Testing ten moments of two boson modes

The a are boson annihilation operators. Does any state have these means?
  (a) ⟨a₂⟩ = 0.54, ⟨a₁²⟩ = −0.28, ⟨a₁a₂⟩ = 0.02, ⟨a₁a₂²⟩ = 0.6, ⟨a₁³a₂⟩ = 0, ⟨a₁†a₁⟩ = 0.42, ⟨a₂†a₂⟩ = 1.38, ⟨a₂†a₁²⟩ = 0.36, ⟨a₁†²a₁²⟩ = 0.32, ⟨a₁†a₂†a₁a₂⟩ = 0.02
  (b) ⟨a₂⟩ = 0.6, ⟨a₁²⟩ = −0.3, ⟨a₁a₂⟩ = 0.3, ⟨a₁a₂²⟩ = −0.2, ⟨a₁³a₂⟩ = 0.1, ⟨a₁†a₁⟩ = 0.65, ⟨a₂†a₂⟩ = 0.5, ⟨a₂†a₁²⟩ = −0.1, ⟨a₁†²a₁²⟩ = 0.2, ⟨a₁†a₂†a₁a₂⟩ = 0.35
  (c) ⟨a₂⟩ = 0.48, ⟨a₁²⟩ = −0.04, ⟨a₁a₂⟩ = 0.32, ⟨a₁a₂²⟩ = 0.2, ⟨a₁³a₂⟩ = 0, ⟨a₁†a₁⟩ = 0.26, ⟨a₂†a₂⟩ = 0.4, ⟨a₂†a₁²⟩ = −0.24, ⟨a₁†²a₁²⟩ = 0.16, ⟨a₁†a₂†a₁a₂⟩ = 0.04
  (d) ⟨a₂⟩ = −0.6, ⟨a₁²⟩ = 0, ⟨a₁a₂⟩ = −0.8, ⟨a₁a₂²⟩ = −0.2, ⟨a₁³a₂⟩ = 0.2, ⟨a₁†a₁⟩ = 0.65, ⟨a₂†a₂⟩ = 0.45, ⟨a₂†a₁²⟩ = 0.1, ⟨a₁†²a₁²⟩ = 0.8, ⟨a₁†a₂†a₁a₂⟩ = 1.2

(a) For A = x₁ + x₂·a₂ + x₃·a₁†a₂† + x₄·a₁² with real x, every state has ⟨A†A⟩ = xᵀMx ≥ 0. Here Mᵢⱼ is the real part of ⟨Oᵢ†Oⱼ⟩, for the operators O in A. The given means are real, so the adjoint of each operator has the same mean:
  M₁₁ = 1; M₁₂ = ⟨a₂⟩; M₁₃ = ⟨a₁a₂⟩; M₁₄ = ⟨a₁²⟩
  M₂₂ = ⟨a₂†a₂⟩; M₂₃ = ⟨a₁a₂²⟩; M₂₄ = ⟨a₂†a₁²⟩
  M₃₃ = 1 + ⟨a₁†a₁⟩ + ⟨a₂†a₂⟩ + ⟨a₁†a₂†a₁a₂⟩; M₃₄ = ⟨a₁³a₂⟩
  M₄₄ = ⟨a₁†²a₁²⟩
With the given numbers, M = [[1, 0.54, 0.02, −0.28], [0.54, 1.38, 0.6, 0.36], [0.02, 0.6, 2.82, 0], [−0.28, 0.36, 0, 0.32]]. No principal 2 × 2 minor is negative. Completing squares,
  50xᵀMx = (1/4)(−7x₁ + 9x₂ + 8x₄)² + (3/260)(57x₁ + 65x₂ + 40x₃)² + (1/1105)(17x₁ − 1645x₃)² − (39548/17)x₃².

The squared forms are independent, so a negative coefficient makes xᵀMx negative for some x, and no state has these means. For example, A = 3 − 3a₂ + 5a₁² + a₁†a₂† demands 10 − 18⟨a₂⟩ + 6⟨a₁a₂⟩ + 30⟨a₁²⟩ + ⟨a₁†a₁⟩ + 10⟨a₂†a₂⟩ − 6⟨a₁a₂²⟩ − 30⟨a₂†a₁²⟩ + 10⟨a₁³a₂⟩ + ⟨a₁†a₂†a₁a₂⟩ + 25⟨a₁†²a₁²⟩ ≥ 0, but 10 − 18·0.54 + 6·0.02 + 30·(−0.28) + 0.42 + 10·1.38 − 6·0.6 − 30·0.36 + 0.02 + 25·0.32 = −0.16.

(b) With the given numbers, M = [[1, 0.6, 0.3, −0.3], [0.6, 0.5, −0.2, −0.1], [0.3, −0.2, 2.5, 0.1], [−0.3, −0.1, 0.1, 0.2]]. Completing squares,
  10xᵀMx = (1/2)(−3x₁ − x₂ + x₃ + 2x₄)² + (1/2)(3x₁ + 3x₂ − x₃)² + (x₁ + 6x₃)² − 12x₃².

No state has these means: A = 3 − 3a₂ + 3a₁² − a₁†a₂† demands 10 − 18⟨a₂⟩ − 6⟨a₁a₂⟩ + 18⟨a₁²⟩ + ⟨a₁†a₁⟩ + 10⟨a₂†a₂⟩ + 6⟨a₁a₂²⟩ − 18⟨a₂†a₁²⟩ − 6⟨a₁³a₂⟩ + ⟨a₁†a₂†a₁a₂⟩ + 9⟨a₁†²a₁²⟩ ≥ 0, but 10 − 18·0.6 − 6·0.3 + 18·(−0.3) + 0.65 + 10·0.5 + 6·(−0.2) − 18·(−0.1) − 6·0.1 + 0.35 + 9·0.2 = −0.2.

(c) With the given numbers, M = [[1, 0.48, 0.32, −0.04], [0.48, 0.4, 0.2, −0.24], [0.32, 0.2, 1.7, 0], [−0.04, −0.24, 0, 0.16]]. Completing squares,
  50xᵀMx = (1/2)(−x₁ − 6x₂ + 4x₄)² + (1/2)(21x₁ + 2x₂ + 10x₃)² + (1/35)(−89x₁ + 35x₃)² − (13906/35)x₁².

No state has these means: A = 1 − 2a₂ − 2a₁² demands 1 − 4⟨a₂⟩ − 4⟨a₁²⟩ + 4⟨a₂†a₂⟩ + 8⟨a₂†a₁²⟩ + 4⟨a₁†²a₁²⟩ ≥ 0, but 1 − 4·0.48 − 4·(−0.04) + 4·0.4 + 8·(−0.24) + 4·0.16 = −0.44.

(d) With the given numbers, M = [[1, −0.6, −0.8, 0], [−0.6, 0.45, −0.2, 0.1], [−0.8, −0.2, 3.3, 0.2], [0, 0.1, 0.2, 0.8]]. Completing squares,
  20xᵀMx = (4/5)(5x₁ − 3x₂ − 4x₃)² + (1/4)(x₂ + 2x₃ + 8x₄)² + (1/620)(31x₂ − 282x₃)² − (2358/31)x₃².

No state has these means: A = 2 + 3a₂ − a₁² + a₁†a₂† demands 5 + 12⟨a₂⟩ + 4⟨a₁a₂⟩ − 4⟨a₁²⟩ + ⟨a₁†a₁⟩ + 10⟨a₂†a₂⟩ + 6⟨a₁a₂²⟩ − 6⟨a₂†a₁²⟩ − 2⟨a₁³a₂⟩ + ⟨a₁†a₂†a₁a₂⟩ + ⟨a₁†²a₁²⟩ ≥ 0, but 5 + 12·(−0.6) + 4·(−0.8) + 0.65 + 10·0.45 + 6·(−0.2) − 6·0.1 − 2·0.2 + 1.2 + 0.8 = −0.45.